A one-dimensional complex ABC with contact forces

The real line holds one particle A of mass 9 and charge −1, one particle B of mass 2 and charge 1 and one particle C of mass 2 and charge −1. H = Σpᵢ²/2mᵢ + Σgᵢⱼδ(xᵢ − xⱼ) over three pairs (ħ = 1), with the charges' products g(AB) = −1, g(AC) = 1 and g(BC) = −1. Is ABC stable, and where is the bottom E of its spectrum?

Decimal bounds, including those on the margin of stability, are rounded outwards (lower ones down, upper ones up). Percentages come from the printed bounds.

A pair of reduced mass μ has the cusp exp(−κ|x|), with κ = −μg: κ(AB) = 1 × 18/11 = 18/11, κ(AC) = −1 × 18/11 = −18/11 and κ(BC) = 1 × 1 = 1. So AB is bound at −½ × 18/11 × 1 = −9/11 and BC is bound at −½ × 1 × 1 = −1/2.

Hall–Post: the internal kinetic energy is the sum of the pairs' relative ones with weights (mᵢ + mⱼ)/13, and each weight divides that pair's energy. Dropping the AC repulsion leaves E ≥ −(9/11)/(11/13) − (1/2)/(4/13) = −2509/968 ≥ −2.5920.

Barta: E is at least the least Hψ/ψ of any positive ψ. The product ψ of the three cusps cancels every δ, and decays in each gap at the rate a = Σκ of the pairs spanning it. With vᵢ = −∂ᵢ ln ψ/mᵢ, the three orderings up to reflection have
ordering | a | v | Hψ/ψ = −Σ½mv²
ABC | 0, −7/11 | 0, 7/22, −7/22 | −49/484 − 49/484 = −49/242
ACB | 0, 29/11 | 0, −29/22, 29/22 | −841/484 − 841/484 = −841/242
BAC | 29/11, −7/11 | −29/22, 4/11, −7/22 | −841/484 − 72/121 − 49/484 = −589/242
The least value, in ACB, proves E ≥ −841/242 ≥ −3.4753. The rate between C and AB is −7/11, so ψ is not normalizable and is no trial state.

The v need not be a gradient. Squaring ∂ᵢ + mᵢvᵢ proves E ≥ −max Σ½mv² whenever the separation speeds of two neighbours, before and after their exchange, add up to at least −2g: 2 for AB, −2 for AC and 2 for BC. The optimum rounds to this, with v reversed and negated in mirror images.
ordering | v | Σ½mv²
ABC | −0.29, 0.45, 0.84 | 1.28655
ACB | 0, −0.8, 0.81 | 1.2961
BAC | −1.03, 0.23, 0 | 1.29895
In BAC, for instance, BA has 1.26 + 0.74 = 2 with ABC and AC has −0.23 − 0.8 = −1.03 with BCA. Hence E ≥ −1.29895.

For an upper bound, let the rate in a gap depend freely on the two groups that it separates: a = 1.4 for A–BC, 2.1 for B–AC and 0.36 for C–AB.
ordering | probability | v | Σ½mv² | contacts Σga
ABC | 0.5440 | −7/45, 0.52, 0.18 | 0.4117 | −1.4 − 0.36 = −1.76
ACB | 0.0933 | −7/45, −0.35, 1.05 | 1.334 | 1.4 − 2.1 = −0.7
BAC | 0.3627 | −1.05, 29/150, 0.18 | 1.303 | −2.1 + 0.36 = −1.74
The unrounded entries give E ≤ −0.8328, and sums of 3, 8 and 24 such functions give −0.8857, −0.9293 and −0.9325 (0.70 s).

Against E ≤ −0.9325, relative gaps are 178% for Hall–Post, 273% for Barta and 39% for the unrounded v, whose bound is −1.2943 (10 ms). Dropping the AC repulsion lowers that to −1.483. Uncertified, the optimum's multipliers (and the trial state) give probability 0.302 (0.476) to ABC, 0.381 (0.376) to BAC and 0.317 (0.148) to ACB, while ⟨δ⟩ is 1.57 (1.47) for AB, under 0.01 (0.22) for AC and 1.02 (0.61) for BC.

Thresholds are −9/11 for C + AB, −1/2 for A + BC and 0 for B + AC. So ABC is stable, by at least 0.1143 and at most 0.4762, against C + AB.